Cutting a 12-site piece of the triangular lattice into fragments: lower bounds in the Hubbard model

The sites, with one orbital each, lie on a triangular grid:

       1
 2   3
   4   5       6   7
     8   9  10  11
      12

The 18 nearest-neighbour bonds are 2–3–4–5, 6–7, 8–9–10–11, 1–3, 2–4, 3–5, 4–8, 5–8, 5–9, 6–10, 6–11, 7–11, 8–12 and 9–12. The Hamiltonian is H = −t Σ hᵢⱼ + U Σ nᵢ↑nᵢ↓, where hᵢⱼ = Σσ (c†ᵢσ cⱼσ + h.c.) hops along a bond. Here t = 1 and U = 4, so energies are in units of t.

We bound E₀, the lowest energy of this finite lattice model with 12 electrons, using interacting pieces of at most five sites.

Bounds are rounded outwards (lower ones down, upper ones up, after a tiny safety margin that can shift even round values), unless marked “about”. Gaps and percentages come from the printed numbers.

From above, the best determinant found, which breaks spin symmetry with |n↑ − n↓| up to 0.85, gives −6.379 and a Lanczos vector of spin 0 over 853,776 determinants gives E₀ ≤ −7.622, with a hopping energy of −12.7. For a lower bound, put xᵢ = nᵢ − 1 and qᵢ = xᵢ²/2. Since Σxᵢ = 0, the on-site terms equal 4Σqᵢ, and any multiple μΣxᵢ can be subtracted. If H is cut into pieces, E₀ is at least the sum of their lowest eigenvalues, each taken over all electron numbers N and spins S (Anderson's bound).

Start with the bonds. Each term is shared equally among those of the 18 pieces that contain it. Here μ = 0. Like pieces share a row.

piece | how many | N, S | energy ≥
−h₁₃ + 4q₁ + q₃ | 1 | 2, 0 | −1.1085
−h₂₃ + 2q₂ + q₃ | 4 | 2, 0 | −1.3861
−h₃₄ + q₃ + q₄ | 7 | 2, 0 | −1.5616
−h₆₇ + (4/3)q₆ + 2q₇ | 2 | 2, 0 | −1.3334
−h₆,₁₀ + (4/3)(q₆ + q₁₀) | 3 | 2, 0 | −1.4416
−h₉,₁₀ + q₉ + (4/3)q₁₀ | 1 | 2, 0 | −1.5001

So E₀ ≥ −1.1085 − 4×1.3861 − 7×1.5616 − 2×1.3334 − 3×1.4416 − 1.5001 = −26.0758. The pieces' ground states disagree: ⟨q₃⟩ is 0.117 in {1, 3} but 0.189 in {3, 5} (the symmetry-averaged trial state has 0.125). Moving a little of a term to the piece where it contributes the higher energy raises the sum.

The next table tunes the shares, then adds a free-electron piece that spans the whole graph (its minimum is −Σ|one-electron levels|), and then lets overlapping pieces trade terms Sᵢ·Sⱼ, xᵢxⱼ and longer hops that cancel in the sum. Each entry has its own tuned μ. A piece that lies inside a larger one is dropped.

pieces | how many | sites in each | equal | tuned | free piece | trades | gap/hopping energy | seconds
bonds | 18 | 2 | −26.08 | −25.95 | −14.37 | −14.37 | 53% | 2.1
stars (a site and its neighbours) | 7 | 4–5 | −10.20 | −8.76 | −8.76 | −8.57 | 7.5% | 7.2
connected triples | 28 | 3 | −15.37 | −11.94 | −11.30 | −11.18 | 28% | 9.9
connected sets of four | 42 | 4 | −15.40 | −9.66 | −9.66 | −9.29 | 13% | 40

For the stars, the three steps remove 56%, 0% and 7% of the equal shares' gap. Without the free piece, the tuned bonds do worse than simply dropping U, which gives about −17.02.

Here is a whole certificate on the stars, with the shares from the column “tuned” rounded. Here μ = 0.1. One piece is left with no terms. A piece's slack is its mean in the trial state less its bound.

piece | copies | N, S | energy ≥ | slack
−h₁₃ − 0.6(h₂₃ + h₃₅) − 0.2h₂₄ − 0.55h₃₄ − 0.15h₄₅ + 4q₁ + 1.05q₂ + 3.4q₃ + 0.2q₄ + 0.45q₅ − 0.1(x₁ + x₂ + x₅) − 0.05(x₃ + x₄) | 1 | 5, 1/2 | −1.647 | 0.125
−0.4(h₂₃ + h₃₅) − 0.8h₂₄ − 0.45h₃₄ − 0.6h₄₅ − 0.5h₄₈ − 0.25h₅₈ + 2.95q₂ + 0.6q₃ + 3.15q₄ + 1.3q₅ + 0.55q₈ − 0.05x₃ − 0.2x₄ + 0.15x₈ | 1 | 4, 0 | −1.604 | 0.251
−0.25h₄₅ − 0.5h₄₈ − 0.55(h₅₈ + h₈₉) − 0.45(h₅₉ + h₉,₁₂) − 0.8h₈,₁₂ + 0.65q₄ + 1.65q₅ + 3.2q₈ + 0.75q₉ + 2.9q₁₂ + 0.15x₄ + 0.05x₅ − 0.15x₈ − 0.05x₉ | 1 | 4, 0 | −1.609 | 0.275
−0.2(h₅₈ + h₈,₁₂) − 0.55(h₅₉ + h₉,₁₂) − 0.45h₈₉ − 0.6h₉,₁₀ + 0.6q₅ + 0.25q₈ + 3q₉ + q₁₀ + 1.1q₁₂ − 0.05(x₅ + x₉) − 0.1(x₈ + x₁₂) + 0.2x₁₀ | 1 | 5, 1/2 | −1.363 | 0.234
−(h₆₇ + h₇,₁₁) − 0.7(h₆,₁₀ + h₁₀,₁₁) − 0.95h₆,₁₁ + 3.85(q₆ + q₁₁) + 4q₇ + 0.3q₁₀ − 0.05(x₆ + x₁₀ + x₁₁) − 0.1x₇ | 1 | 3, 1/2 | −1.974 | 0.160
−0.3(h₆,₁₀ + h₁₀,₁₁) − 0.05h₆,₁₁ − 0.4h₉,₁₀ + 0.15(q₆ + q₁₁) + 0.25q₉ + 2.7q₁₀ − 0.05(x₆ + x₁₁) − 0.25x₁₀ | 1 | 4, 1 | −0.619 | 0.148

So E₀ ≥ −1.647 − 1.604 − 1.609 − 1.363 − 1.974 − 0.619 = −8.816. The slacks add up to 1.193, which is this certificate's gap up to rounding, and 23% of that lies in the piece on {4, 5, 8, 9, 12}. The best entry in the table of all the cuts gives −8.57 ≤ E₀ ≤ −7.622.